Bottom of the lowest band, from local energies, in an orthorhombic lattice with space group Pmmm

A particle in the infinite continuum has H = −∇² + V, where

V = 0.6 C₁ − 0.6 C₂ − 0.4 C₃
C₁ = cos x
C₂ = cos x cos y
C₃ = cos x cos z

The coordinates are the phases bᵢ·r of the cell's reciprocal basis, so ∇² = ∂x² + 1.5∂y² + 2∂z², with energies in units of ħ²b₁²/2m. Reciprocal vectors G = (h, j, l) have integer entries, and |G|² = h² + 1.5j² + 2l². Bound the least energy E₀, which is measured from V's mean.

Bounds are rounded outwards (lower ones down, upper ones up). Percentages come from the printed numbers.

Term by term, V ≥ v = −(0.6×1 + 0.6×1 + 0.4×1) = −1.6. To improve on E₀ ≥ −1.6, write H = (∇ + ∇S)†·(∇ + ∇S) + ε, with S real and periodic. Here ε = V + ∇²S − |∇S|² is the local energy of exp(−S). The first term is nonnegative and annihilates exp(−S), so min ε ≤ E₀ ≤ max ε (Barta).

Build S from C₁, C₂ and C₃. Each symmetrized wave C below has −∇²C = tC, so its coefficient in ∇Cᵢ·∇Cⱼ is that in CᵢCⱼ times (tᵢ + tⱼ − t)/2.

wave | t | size at most
C₁ | 1 | 1
C₂ | 2.5 | 1
C₃ | 3 | 1
C₄ = cos y | 1.5 | 1
C₅ = cos z | 2 | 1
C₆ = cos y cos z | 3.5 | 1
C₇ = cos 2x | 4 | 1
C₈ = cos 2x cos y | 5.5 | 1
C₉ = cos 2x cos z | 6 | 1
C₁₀ = cos 2y | 6 | 1
C₁₁ = cos 2x cos y cos z | 7.5 | 1
C₁₂ = cos 2z | 8 | 1
C₁₃ = cos 2x cos 2y | 10 | 1
C₁₄ = cos 2x cos 2z | 12 | 1

C₁² = 1/2 + (1/2) C₇, so |∇C₁|² = 1/2 − (1/2) C₇
C₁C₂ = (1/2) C₄ + (1/2) C₈, so ∇C₁·∇C₂ = (1/2) C₄ − (1/2) C₈
C₁C₃ = (1/2) C₅ + (1/2) C₉, so ∇C₁·∇C₃ = (1/2) C₅ − (1/2) C₉
C₂² = 1/4 + (1/4) C₇ + (1/4) C₁₀ + (1/4) C₁₃, so |∇C₂|² = 5/8 + (1/8) C₇ − (1/8) C₁₀ − (5/8) C₁₃
C₂C₃ = (1/2) C₆ + (1/2) C₁₁, so ∇C₂·∇C₃ = (1/2) C₆ − (1/2) C₁₁
C₃² = 1/4 + (1/4) C₇ + (1/4) C₁₂ + (1/4) C₁₄, so |∇C₃|² = 3/4 + (1/4) C₇ − (1/4) C₁₂ − (3/4) C₁₄

For S = s₁C₁ + s₂C₂ + s₃C₃, ε has mean −0.5 s₁² − 0.625 s₂² − 0.75 s₃², and its terms include C₁ times 0.6 − s₁, C₂ times −0.6 − 2.5 s₂ and C₃ times −0.4 − 3 s₃.

The coefficients 0.6, −0.24 and −2/15 would make ∇²S cancel V. Tuned for a term-by-term estimate, S = 0.15 C₁ − 0.24 C₂ − 0.13 C₃ gives
ε = −0.059925 + 0.45 C₁ − 0.01 C₃ + 0.036 C₄ + 0.0195 C₅ − 0.0312 C₆ − 0.000175 C₇ − 0.036 C₈ − 0.0195 C₉ + 0.0072 C₁₀ + 0.0312 C₁₁ + 0.004225 C₁₂ + 0.036 C₁₃ + 0.012675 C₁₄.
The waves add up to at most 0.6937 in size, so E₀ ≥ −0.754.

Tuned for the true minimum, S = 0.25 C₁ − 0.24 C₂ − 0.13 C₃ gives
ε = −0.079925 + 0.35 C₁ − 0.01 C₃ + 0.06 C₄ + 0.0325 C₅ − 0.0312 C₆ + 0.019825 C₇ − 0.06 C₈ − 0.0325 C₉ + 0.0072 C₁₀ + 0.0312 C₁₁ + 0.004225 C₁₂ + 0.036 C₁₃ + 0.012675 C₁₄.
At (π, π/2, π/2), ε ≈ −0.470, and subdivision proves −0.471 ≤ ε ≤ 0.37 everywhere.

Since min ε is concave in S, it can be maximized numerically, and then proved by subdivision. The listed waves join S in order of their terms' sizes in the last ε above. The shortfall is measured from the upper end of −0.22246 ≤ E₀ ≤ −0.22245, which Ritz's method and a Schur complement give in 754 fully symmetric functions (the ground state is positive, so it has that symmetry).

waves in S | rounded coefficients of C₁, C₂, C₃ | E₀ ≥ | relative shortfall | time
C₁, C₂ and C₃ | 0.25, −0.23, −0.14 | −0.470 | 111% | 70 ms
+ C₄, C₈ | 0.40, −0.22, −0.14 | −0.360 | 62% | 0.1 s
+ C₅, C₉, C₁₃ | 0.45, −0.25, −0.10 | −0.306 | 38% | 0.2 s
+ C₆, C₇, C₁₀, C₁₁, C₁₂, C₁₄ | 0.51, −0.21, −0.12 | −0.256 | 15% | 0.4 s
+ 14 more from the previous row's ε | 0.57, −0.21, −0.12 | −0.2295 | 3.2% | 0.8 s

Add one wave to C₁, C₂ and C₃ and optimize again, for six of the eleven others. C₄ with a rounded coefficient of 0.13 gives E₀ ≥ −0.373 (removing 39% of the shortfall), C₅ with 0.068 gives −0.405 (26%), C₆ with −0.032 gives −0.409 (25%), C₈ with −0.035 gives −0.392 (32%), C₉ with −0.021 gives −0.403 (27%) and C₁₃ with 0.0073 gives −0.430 (16%).

Second-order perturbation theory gives −0.6²×(1/2)/1 − 0.6²×(1/4)/2.5 − 0.4²×(1/4)/3 ≈ −0.2293, which is provably too low, by about 3.1% of |E₀|.